Is there a gap in a qubit chain with the moves 0001 ↔ 0010 and 0111 ↔ 1011 ↔ 1110?

Each site of an infinite chain has the states |0⟩, |1⟩, and H = Σhᵢ, where hᵢ acts on 4 consecutive sites as P₁ + P₂ + P₃, with orthogonal projectors on
P₁: |0001⟩ − 3|0010⟩
P₂: |0111⟩ − 3|1011⟩ + |1110⟩
P₃: the span of |0110⟩, |1001⟩, |1101⟩
Bound Δ, the infimum of the positive spectrum over all finite defects and domain walls between zero-energy states.

All bounds are rounded outwards (lower ones down, upper ones up).

The moves conserve the count N(1). Up to period 3, the repeating patterns on which no term acts are 0, 1 and 01.

Upper bounds. H maps a finite defect in such patterns only to other shapes and positions of it, and any positive level among these is at least Δ (z is the Bloch phase per step, tried at ±1). A search of hundreds of defects for low levels gave these examples:
- …1010 0101… and …1010 001 1010… form a closed class, which stays in place. On it 10H = [[19,−3], [−3,21]]. Here the lowest level is (20 − √10)/10 ≤ 1.684.
- …111 0 111… only hops, in steps of 1. On it 11H = 22 − 3z − 3z⁻¹ − 3z² − 3z⁻² + z³ + z⁻³. At z = 1 this is 12/11.
- …000 1 000… only hops, in steps of 1. On it 10H = 10 − 3z − 3z⁻¹. At z = 1 this is 2/5.
- …000 10111110 111… reaches more than 1000 shapes. Keeping 3, 10, 40, 200, 1000 of them, always adding the narrowest neighbour (widths up to 8, 8, 8, 9, 12), and minimizing ⟨H²⟩/⟨H⟩, which ignores zero modes, gives Δ ≤ 2.22, 0.0506, 0.0111, 0.0110, 0.0110.

On 5 sites, h₁+h₂ splits the strings on which it acts into connected classes:
00001 00010 00100: [[1,−3,0], [−3,10,−3], [0,−3,9]]/10, eigenvalues 0, 7/10, 13/10
00011 00101: [[1,−3], [−3,9]]/10, eigenvalues 0, 1
00110 (and 5 more with this spectrum): 1
00111 01011 01110 10110 11100: [[1,−3,1,0,0], [−3,9,−3,0,0], [1,−3,2,−3,1], [0,0,−3,20,−3], [0,0,1,−3,1]]/11, eigenvalues 0 (×2), 1/11, 1, 21/11
01101: 2
01111 10111 11011 11101 11110: [[1,−3,0,1,0], [−3,10,−3,−3,1], [0,−3,20,0,−3], [1,−3,0,12,0], [0,1,−3,0,1]]/11, characteristic polynomial x(121x⁴ − 484x³ + 607x² − 246x + 11), eigenvalues 0, 0.0508, 0.713, 1.29, 1.95
10001 10010: [[1,−3], [−3,19]]/10, characteristic polynomial 10x² − 20x + 1, eigenvalues (10 − 3√10)/10, (10 + 3√10)/10

On 7 sites, h₁+h₂+h₃+h₄ has these lowest classes:
0000011 0000101 0000110 0001001 0001010 0010001 0010010: [[1,−3,0,0,0,0,0], [−3,10,0,−3,0,0,0], [0,0,11,0,−3,0,0], [0,−3,0,20,0,−3,0], [0,0,−3,0,10,0,−3], [0,0,0,−3,0,10,−3], [0,0,0,0,−3,−3,28]]/10, eigenvalues 0.00503, 0.713, 0.851, 1.05, …
the 10 strings connected to 0000111: eigenvalues 0.00506, 0.0102, 0.0703, 0.116, …
the 25 strings connected to 0001111: eigenvalues 0.0000455, 0.0391, 0.0631, 0.0662, …
0100001 0100010 0100100 (and 1 more with this spectrum): [[1,−3,0], [−3,10,−3], [0,−3,19]]/10, characteristic polynomial (x − 1)(100x² − 200x + 1), eigenvalues (10 − 3√11)/10, 1, (10 + 3√11)/10
0111111 1011111 1101111 1110111 1111011 1111101 1111110: [[1,−3,0,1,0,0,0], [−3,10,−3,−3,1,0,0], [0,−3,21,−3,−3,1,0], [1,−3,−3,22,−3,−3,1], [0,1,−3,−3,21,0,−3], [0,0,1,−3,0,12,0], [0,0,0,1,−3,0,1]]/11, eigenvalues 0.00465, 0.0488, 0.799, 1.03, …
1000001 1000010 1000100 1001000: [[1,−3,0,0], [−3,10,−3,0], [0,−3,10,−3], [0,0,−3,19]]/10, characteristic polynomial 1000x⁴ − 4000x³ + 4920x² − 1840x + 1, eigenvalues 0.000544, 0.715, 1.28, 2.00

Lower bounds. Let εₘ be the least nonzero level of m consecutive terms with open ends. Terms more than 3 apart commute, so their products are ≥ 0, and ‖h‖ ≤ 1. Squaring the block and adding its translates, as Knabe did, then gives Δ ≥ (mεₘ − 3²)/(m − 3), which no length below makes positive. A semidefinite program also looks for a γ for which H² − γH splits into positive m-term pieces and positive distant products, so Δ ≥ γ.
m | largest matrix | εₘ ≥ | in the class of | unknowns in the program | γ | seconds
4 | 25 | 0.00004 | 0001111 | 161 | fails (≈ −0.43) | 0.1
5 | 53 | 0.00006 | 10000001 | 742 | fails (≈ −0.021) | 0.3
6 | 109 | 0.000006 | 100000001 | 3168 | none | 8
7 | 205 | 0.0000007 | 1000000001 | – | not run | 0.1

So Δ ≤ 0.0110, and none of these lower bounds is positive.